Moment hierarchy for the spin-1 Heisenberg model on a bond-depleted dice lattice, J = (1, 1, 1)

Spins 1 sit on an infinite dice lattice with 1/6 of its bonds removed. Its 2D cell has three sites (A, B, C), and B(1,−1) is B shifted by (1,−1) cells. Each cell's five bonds form three symmetry classes:
class 1, J₁ = 1: A–B, A–B(1,−1) (making chains)
class 2, J₂ = 1: A–B(0,−1) (making dimers)
class 3, J₃ = 1: A–C, A–C(1,−1) (making chains)
H = Σ J Sᵢ·Sⱼ counts each bond once, with ħ = 1. Bound the ground-state energy per site, e.

Bounds and proved ranges are rounded outwards (lower ends down, upper ends up). Gaps and percentages come from the printed numbers.

Let c₁, c₂, c₃ be the means of ⟨S·S⟩ over each class. Then e = (2/3)c₁ + (1/3)c₂ + (2/3)c₃. Squares give a first bound. Their four-spin terms cancel by S×S = iS, and an unbonded pair is given its extreme S·S.
Let S be A's spin, and L₁ the sum over B, B(1,−1), L₂ the spin of B(0,−1) and L₃ the sum over C, C(1,−1). For U = −6S − L₁ − L₂ − L₃ + iS×(L₁ + L₂ + L₃) and V = 6 + S·(L₁ + L₂ + L₃),
  0 ≤ U†·U + V² = 108 + 33S·L₁ + 33S·L₂ + 33S·L₃ + 3L₁² + 6L₁·L₂ + 6L₁·L₃ + 3L₂² + 6L₂·L₃ + 3L₃².
On average S·L₁ = 2c₁, S·L₂ = c₂, S·L₃ = 2c₃, L₁² ≤ 6, L₁·L₂ ≤ 2, L₁·L₃ ≤ 4, L₂² = 2, L₂·L₃ ≤ 2 and L₃² ≤ 6, so 66c₁ + 33c₂ + 66c₃ ≥ −198.
Multiplying by 1/99 gives e ≥ −2.0000.

Any state bounds e from above. These repeat a unit along the given cell vectors, perhaps with commuting or disjoint gates on top, so that interval arithmetic can evaluate them on the infinite lattice.
optimized unit | repeated by | e ≤
three unentangled spins | (1,0) (0,1) | −1.6666
three spins with 5 commuting gates exp(−iθSᶻSᶻ), one a bond, in local axes | (1,0) (0,1) | −1.9011
one 9-site cluster | (1,0) (1,−3) | −1.8462
one 9-site cluster joined by two 3-site and one 2-site gate | (1,1) (1,−2) | −1.9343

The matrix ⟨P†Q⟩ over any list of operators is positive semidefinite in every state. A ground state averaged over symmetries keeps its energy, so entries can be equated under translations and 2 point operations, and many vanish or coincide by spin symmetries and time reversal. Optimizing over the remaining entries, or moments, is a semidefinite program, whose dual certificate is verified in interval arithmetic. Lists are centred on A, B and C, with 1 included, and reach is the sum of an operator's sites' distances from the centre, in bonds. For example, with A, B, B(0,−1) as sites 0 to 2, the matrix's real part, summed over components, includes
P \ Q | S₀ | S₁ | S₂ | iS₀×S₁ | iS₀×S₂
S₀ | 2 | c₁ | c₂ | −c₁ | −c₂
S₁ | c₁ | 2 | ⟨S₁·S₂⟩ | c₁ | 0
S₂ | c₂ | ⟨S₁·S₂⟩ | 2 | 0 | c₂
iS₀×S₁ | −c₁ | c₁ | 0 | 4 − c₁ − ⟨(S₀·S₁)²⟩ | 2⟨S₁·S₂⟩ − Re⟨(S₀·S₁)(S₀·S₂)⟩
iS₀×S₂ | −c₂ | 0 | c₂ | 2⟨S₁·S₂⟩ − Re⟨(S₀·S₁)(S₀·S₂)⟩ | 4 − c₂ − ⟨(S₀·S₂)²⟩

rung | operators added (how many at each centre) | moments | e ≥ | relative gap to −1.9343 | uncertified c₁, c₂, c₃ | seconds
1 | Sᵢ to reach 1 (6+4+3) | 11 | −3.3334 | 72% | −2.00, −2.00, −2.00 | <0.1
2 | Sᵢ to reach 3 (29+24+18) | 77 | −3.3334 | 72% | −2.00, −2.00, −2.00 | <0.1
3 | Sᵢ·Sⱼ on bonds to reach 3 (13+15+10) | 135 | −3.3334 | 72% | −2.00, −2.00, −2.00 | <0.1
4 | Sᵢ×Sⱼ on bonds to reach 5 (35+31+21) | 396 | −2.0524 | 6.1% | −1.20, −1.19, −1.28 | 0.2
5 | rank-2 SᵢSⱼ on bonds to reach 3 (13+15+10) | 396 | −2.0522 | 6.1% | −1.20, −1.19, −1.28 | 0.2
6 | products of spins two steps apart to reach 2 (48+42+24) | 1132 | −1.9608 | 1.4% | −1.16, −1.15, −1.21 | 1
7 | three-spin products to reach 2 (40+12+4) | 1330 | −1.9565 | 1.1% | −1.16, −1.14, −1.21 | 2
8 | Sᵢ to reach 5 (70+62+53); Sᵢ·Sⱼ on bonds to reach 7 (56+60+50); Sᵢ×Sⱼ on bonds to reach 7 (56+60+50); rank-2 SᵢSⱼ on bonds to reach 7 (56+60+50); three-spin products to reach 4 (80+64+40) | 4492 | −1.9507 | 0.85% | −1.15, −1.13, −1.21 | 30
Rank 2 is the symmetric traceless part of the tensor product, and pairs two steps apart get all three products. Three-spin products live on connected triples, as Sᵢ(Sⱼ·Sₖ) and Sᵢ·(Sⱼ×Sₖ). The levels of a five-arm star require 2c₁ + c₂ + 2c₃ ≥ −6, but rungs 1, 2, 3, 4 and 5 have −10.00, −10.00, −10.00, −6.15 and −6.15. Rung 6 has −5.89.

Starting from rung 7's −1.9565, each group of operators is either dropped or extended by one shell, and the extensions' gains were used to choose rung 8:
operators | e ≥ if dropped | next reach (how many) | moments | e ≥ if extended
Sᵢ | −2.0163 | 4 (41+47+39) | 1703 | −1.9557
Sᵢ·Sⱼ on bonds | −1.9657 | 5 (35+31+21) | 1562 | −1.9562
Sᵢ×Sⱼ on bonds | −2.0947 | 7 (56+60+50) | 1957 | −1.9552
rank-2 SᵢSⱼ on bonds | −1.9565 | 5 (35+31+21) | 1562 | −1.9565
products of spins two steps apart | −1.9650 | 4 (147+147+93) | 2958 | −1.9543
three-spin products | −1.9608 | 3 (72+60+36) | 2028 | −1.9532
Dropping Sᵢ×Sⱼ on bonds costs most, 0.1382 or 623% of that rung's gap. Of the extensions that were run, that of three-spin products gains most, 0.0033 or 15% of that rung's gap. Adding products of spins two steps apart gained 0.0914 at first, but only 0.0085 of that is lost by dropping them now.

Rung 8 raises the −2.0000 worked out above to −1.9507, with a separate certificate that isn't printed. So −1.9507 ≤ e ≤ −1.9343, which is 0.2677 to 0.2841 below the unentangled state's −1.6666. Quantum Monte Carlo on 972 sites at temperature 1/20 gives an uncertified −1.9391 ± 0.0004, 71% of the way from the lower bound to the upper. Minimizing and maximizing a mean under rung 7 and e ≤ −1.9343 bounds it too.
symmetry-averaged mean | rung 8, uncertified | best trial state | proved range
c₁ | −1.153 | −1.141 | −1.253 to −1.030
c₂ | −1.133 | −1.120 | −1.324 to −0.923
c₃ | −1.206 | −1.200 | −1.289 to −1.098
S·S on A–A(1,0) (2 steps) | 0.807 | not run | 0.599 to 0.929
S·S on A–A(1,−1) (2 steps) | 0.869 | not run | 0.706 to 0.964
S·S on A–C(1,0) (3 steps) | −0.843 | not run | −1.107 to −0.531
S·S on A–B(1,0) (3 steps) | −0.832 | not run | not run
S·S on A–A(1,1) (4 steps) | 0.756 | not run | not run

At other values of J₃, rung 7 and a state with commuting gates, its repeating unit and angles chosen afresh for each row, give these bounds, beside the rung's uncertified means:
J₃ | e ≥ | e ≤ | relative gap | c₁ | c₂ | c₃ | S·S on A–A(1,0)
0.25 | −1.3926 | −1.3426 | 3.7% | −1.23 | −1.23 | −0.99 | 0.87
0.5 | −1.5681 | −1.5209 | 3.1% | −1.20 | −1.19 | −1.10 | 0.85
0.75 | −1.7581 | −1.7081 | 2.9% | −1.18 | −1.16 | −1.17 | 0.83
1.25 | −2.1605 | −2.0980 | 3.0% | −1.14 | −1.11 | −1.24 | 0.79
1.5 | −2.3686 | −2.2977 | 3.1% | −1.12 | −1.09 | −1.26 | 0.77
2 | −2.7934 | −2.7029 | 3.3% | −1.08 | −1.06 | −1.29 | 0.74